Diamagnetism and the Landau bound combined

A particle in the plane has H = Π² + V, where Π = p − A and ħ = 2m = 1. The field curl A is B = r² + 8, and V = 2r² − 1/r. Enclose its lowest energy E₀ over all angular momenta.

Bounds are rounded outwards (lower ones down, upper ones up). Gaps and percentages come from the rounded numbers as printed.

As [Π₁, Π₂] = iB, Π² − B is a square. By the diamagnetic inequality also Π² ≥ div W − W² for any radial field W, with div W = W′ + W/r. Mixing them in shares θ and 1 − θ gives H ≥ U = V + θB + (1 − θ)(div W − W²).

θ = 0 with W = r + 1 has
  U = 2r² − 1/r + (−r² − 2r + 1 + 1/r) = r² − 2r + 1
  U = (r − 1)² ≥ 0
so E₀ ≥ 0.

θ = 2/3 with W = r + 3 has
  U = 2r² − 1/r + (2/3)(r² + 8) + (1/3)(−r² − 6r − 7 + 3/r) = 7r²/3 − 2r + 3
  U − 18/7 = 7r²/3 − 2r + 3/7 = (7/3)(r − 3/7)² ≥ 0
so E₀ ≥ 18/7 > 2.57.

Upper bound. Take A azimuthal, of size r³/4 + 4r. Radial states see the potential r⁶/16 + 2r⁴ + 18r² − 1/r. The state ψ = e^(−a²r²/2) has ⟨rⁿ⁺²⟩/⟨rⁿ⟩ = (n + 2)/(2a²) and ⟨r⟩ = √π/(2a), and kinetic energy a². So ⟨H⟩ = a² + 3/(8a⁶) + 4/a⁴ + 18/a² − √π·a, which has a minimum near a = 2.36, and a = 5/2 gives E₀ ≤ 25/4 + 24/15625 + 64/625 + 72/25 − 5√π/2 < 4.81.

So 2.57 ≤ E₀ ≤ 4.81, a gap of 26% of ⟨Π²⟩ (8.77). Numerically (uncertified) E₀ ≈ 4.593. On the same scale the lower bounds 0.00 and 2.57 miss it by 52% and 23%, and the upper by 2.5%.